9 repelling beads joined by 11 springs

Classical beads a to i move in three dimensions. Each of the springs ab, bc, bh, cd, ce, ci, de, ef, ei, fg, fh has the energy r²/2, and each of the 36 pairs of beads adds −ln r, r being their distance. Springs can cross. Enclose the lowest energy E₀.

Bounds are rounded outwards (lower ones down, upper ones up), the best c down, and energies in other dimensions up. Gaps come from the printed bounds.

For any w > 0, −ln r ≥ m(w) − wr²/2 with m = (1 + ln w)/2, and equality at w = 1/r². Giving each pair a weight w leaves Σ m(w) plus a quadratic form in the positions, with the matrix Ω = L − L(w), where L is the springs' graph Laplacian and L(w) that of the weights. So Ω ⪰ 0 proves E₀ ≥ Σ m(w).

Equal weights. The degrees are 1, 3, 4, 2, 4, 3, 1, 2, 2, and det(λ − L) = λ(λ − 2)(λ − 3)(λ² − 6λ + 3)(λ⁴ − 11λ³ + 39λ² − 49λ + 18). Its lowest nonzero root, 0.5505, must cover the eigenvalue 9w of L(w), so w = 0.06116 (rounded down) and E₀ ≥ −32.30.

Paths. There are 11, 14, 10, 1 pairs at graph distances D = 1, 2, 3, 4. Try w = c/D². By Cauchy–Schwarz a pair's r² is at most D times the sum of r² along a shortest path, so it loads each spring there by c/D, shared equally among such paths. The loads, divided by c, are
bc ef: 1 + 5/2 + 4/3 = 4.8333
bh fh: 1 + 3/2 + 3/3 + 1/4 = 3.75
ab fg: 1 + 2/2 + 4/3 + 1/4 = 3.5833
ce: 1 + 2/2 + 2/3 = 2.6667
cd ci de ei: 1 + (3/2)/2 + (3/2)/3 = 2.25
Loads up to 1 keep Ω ⪰ 0, so c ≈ 0.2069. The unrounded c gives m ≈ −0.2878, −0.9809, −1.3864, −1.6741 and E₀ ≥ −32.44. Testing Ω directly allows c = 0.3084, for −25.26.

Free weights. E is convex in the Gram matrix of the beads, so its minimum in 8 dimensions is easy to find, and its unrounded distances give the best w, here rounded down.
pairs | D | r | w | m
ab fg | 1 | 1.877 | 0.283 | −0.13115
bc ef | 1 | 2.441 | 0.167 | −0.39488
bh fh | 1 | 1.896 | 0.278 | −0.14007
cd ci de ei | 1 | 1.428 | 0.49 | 0.14333
ce | 1 | 1.300 | 0.591 | 0.23703
ac eg | 2 | 4.110 | 0.0591 | −0.91426
ah gh | 2 | 3.394 | 0.0868 | −0.72207
bd bi df fi | 2 | 3.695 | 0.0732 | −0.80728
be cf | 2 | 3.234 | 0.0955 | −0.67431
bf | 2 | 3.462 | 0.0834 | −0.74205
ch eh | 2 | 3.031 | 0.108 | −0.61281
di | 2 | 1.643 | 0.37 | 0.00287
ad ai dg gi | 3 | 5.333 | 0.0351 | −1.17478
ae cg | 3 | 5.071 | 0.0388 | −1.12467
af bg | 3 | 5.198 | 0.037 | −1.14842
dh hi | 3 | 4.017 | 0.0619 | −0.89112
ag | 4 | 6.785 | 0.0217 | −1.41522
Ω has the diagonal 0.403, 1.91, 1.961, 0.372, 1.961, 1.91, 0.403, 0.931, 0.372, and exact elimination finds only the positive pivots 0.403, 0.635, 1.12, 0.224, 0.143, 0.112, 0.002, 0.001. So E₀ ≥ −22.780. Weights of 14 digits (<0.01 s) give −22.750083, and with the best of 150 descents in 3D,
−22.750083 ≤ E₀ ≤ −22.750082.

Relative to the spring energy, which the virial theorem fixes at 18, the gap is 53% with equal weights, 54% with paths, 14% with the best c and under 0.0001% with free weights. The relaxed optimum spans 3 dimensions (numerically), with Σx² = 29.9, 24.2, 1.35 along its principal axes. The best energies found in 1D (−14.9610) and in 2D (−22.4675) obey the same bound.